Pairing of 18 active neutrons in the orbits above ⁴⁰Ca: quasi-spin bounds

Above a frozen core, the model keeps five levels (f7/2, p3/2, p1/2, f5/2, g9/2) at ε = 0, 2.1, 4, 6.5, 8.5 MeV, with room for 4, 2, 1, 3, 5 time-reversed pairs. Of the 18 neutrons, one in f5/2 and one in g9/2 stay unpaired (seniority 2), and their fixed energy 15 is left out. With p_j pairs in level j, and S₊ = Σ S_j₊ creating a pair in any state,
H = 4.2 p₂ + 8 p₃ + 13 p₄ + 17 p₅ − G S₊S₋, G = 1.5 MeV.
Bound the lowest energy E in this sector.

Bounds are rounded outwards (lower ones down, upper ones up), and the terms that go into them to the safe side. Gaps come from the printed numbers, unless stated otherwise.

Blocking leaves Ω = 4, 2, 1, 2, 4 places for 8 pairs. The levels are quasi-spins 2, 1, 1/2, 1, 2, with S_j₊S_j₋ = p_j(Ω_j − p_j + 1). The Fermi sea p = (4, 2, 1, 1, 0) gives E ≤ 29.4 − 1.5·(4·1 + 2·1 + 1·1 + 1·2) = 15.9. The total quasi-spin is ≤ 13/2, so its Casimir gives S₊S₋ ≤ 8·6 = 48 and E ≥ 29.4 − 1.5·48 = −42.6. The state φ that attains 48 fills each level to 8/13, and has energy (8/13)·110.4 − 72 ≤ −4.06.

Cauchy–Schwarz. Here the hole ordering S₊S₋ = S₋S₊ + 3 does better. With weights w = 0.25, 0.15, 0.09, 0.19, 0.32 of sum 1, S₋S₊ ≤ Σ S_j₋S_j₊/w_j, so H ≥ Σ f_j(p_j) − 4.5 with convex f_j:
f₁ = −(1.5/0.25)(p + 1)(4 − p), increments −12.00, 0, 12.00, 24.00
f₂ = 4.2 p − (1.5/0.15)(p + 1)(2 − p), increments 4.20, 24.20
f₃ = 8 p − (1.5/0.09)(p + 1)(1 − p), increments 24.67
f₄ = 13 p − (1.5/0.19)(p + 1)(2 − p), increments 13.00, 28.79
f₅ = 17 p − (1.5/0.32)(p + 1)(4 − p), increments 7.63, 17.00, 26.38, 35.75
The 8 smallest increments end at 24.00 (next: 24.20) and give p = (4, 1, 0, 1, 2), so E ≥ 0 − 15.8 − 16.667 − 2.79 + 5.875 − 4.5 ≥ −33.89.

Pair vibrations (RPA). Close the lowest three levels, with seven pairs and energy 16.4. Let b = S_j₋/√Ω_j above and S_j₊/√Ω_j below. Then b†b is at most the number of excitations and [b, b†] ≤ 1, so Bogoliubov's sum of squares for true bosons, if stable, still bounds H from below. Give the bosons the coupling 0.39, and bound the other 1.11 of G by the Casimir. The modes solve
4/z + 2/(z − 4.2) + 1/(z − 8) + 2/(13 − z) + 4/(17 − z) = 1/0.39.
At z = 10.728 the left side is at most 0.3729 + 0.3064 + 0.3666 + 0.8803 + 0.6378 < 1/0.39, so this chemical potential is stable, and the roots below that are ≤ 1.34, 5.443 and 9.518. Their shifts from the closed levels give the zero-point energy, and the extra pair counts at the chemical potential, so E ≥ 16.4 + 10.728 − (1.34 − 0) − (5.443 − 4.2) − (9.518 − 8) − 1.11·48 ≥ −30.26.

Barta. No off-diagonal element of H is positive, so E is at least the least local energy Hψ/ψ of any ψ > 0. With the amplitude Π x_j^p_j on each placement of the 8 pairs, Hψ/ψ = Σ 2ε_j p_j − G[8 + (Σ p_j/x_j)(Σ (Ω_j − p_j) x_j)]. For x = 1, 0.86, 0.75, 0.58, 0.44, the five lowest of the 61 fillings p and the highest are
(4, 2, 1, 0, 1): 33.4 − 1.5·(8 + 9.932·2.48) ≥ −15.55
(4, 2, 1, 1, 0): 29.4 − 1.5·(8 + 9.384·2.34) ≥ −15.54
(0, 2, 0, 2, 4): 102.4 − 1.5·(8 + 14.865·4.75) ≥ −15.52
(2, 0, 0, 2, 4): 94 − 1.5·(8 + 14.5392·4.47) ≥ −15.49
(1, 1, 0, 2, 4): 98.2 − 1.5·(8 + 14.702·4.61) ≥ −15.47
(1, 2, 1, 2, 2): 76.4 − 1.5·(8 + 12.6527·3.88) ≥ −9.24
So E ≥ −15.55.

Two-level pieces. Write H as a sum of four pieces, each with one step of the spectrum and a share of G, so that E is at least the sum of their minima. With q pairs above level k, a piece is tridiagonal in q, for two quasi-spins that Perron–Frobenius makes maximal.
k | piece | quasi-spins | q | lowest ≥
1 | 4.2 q − 0.285 S₊S₋ | 2, 9/2 | 4 to 8 | 6.822
2 | 3.8 q − 0.345 S₊S₋ | 3, 7/2 | 2 to 7 | −2.764
3 | 5 q − 0.495 S₊S₋ | 7/2, 3 | 1 to 6 | −8.547
4 | 4 q − 0.375 S₊S₋ | 9/2, 2 | 0 to 4 | −10.622
Piece 1 has diagonal (8.82, 12.165, 16.65, 22.275, 29.04) and off-diagonal −0.285·(10, 12, √126, 8). Shifted by −6.822, its pivots are 2.00, 1.28, 0.674, 0.260, 2.2 > 0.
Piece 2 has diagonal (1.39, 2.775, 5.54, 9.685, 15.21, 22.115) and off-diagonal −0.345·(√90, √160, √180, 12, √70). Shifted by 2.764, its pivots are 4.15, 2.96, 1.87, 0.996, 0.771, 14 > 0.
Piece 4 has diagonal (−6, −5.375, −3.25, 0.375, 5.5) and off-diagonal −0.375·(8, √126, 12, 10). Shifted by 10.622, its pivots are 4.62, 3.30, 2.00, 0.884, 0.21 > 0.
Summing all four, E ≥ −15.12.

The projected BCS state (S₁₊ + 0.83 S₂₊ + 0.68 S₃₊ + 0.51 S₄₊ + 0.41 S₅₊)⁸|blocked⟩/8! has a squared norm of about 2.98, the t⁸ coefficient of (1 + t)⁴ (1 + 0.6889 t)² (1 + 0.4624 t) (1 + 0.2601 t)² (1 + 0.1681 t)⁴. It has ⟨p⟩ ≈ 3.27, 1.50, 0.660, 1.02, 1.56 and, from unrounded values, Σ 2ε_j⟨p_j⟩ ≤ 51.2698 and ⟨S₊S₋⟩ ≥ 42.52996, so E ≤ 51.2698 − 1.5·42.52996 ≤ −12.525. Barta's least and greatest local energies Hψ/ψ for a converged ψ > 0 (61 components, 20 ms) give −12.545 ≤ E ≤ −12.544, with ⟨p⟩ ≈ 3.27, 1.50, 0.661, 1.02, 1.55. That upper bound is a gain of 28.444 MeV on the sea, of which this projected state misses 0.067%.

The column G = 1.5 gives the gap from each lower bound above to −12.544, as a share of that gain. The other two use their own gains, and retuned, unrounded bounds.
method | G = 0.375 | G = 1.5 | G = 6 | time
Casimir | 1114% | 106% | 18% | <1 ms
Cauchy–Schwarz | 176% | 75% | 49% | 40 ms
bosons | 95% | 62% | 12% | 0.1 s
Barta | 141% | 11% | 0.47% | 20 ms
two-level pieces | 179% | 9.1% | 0.35% | 40 ms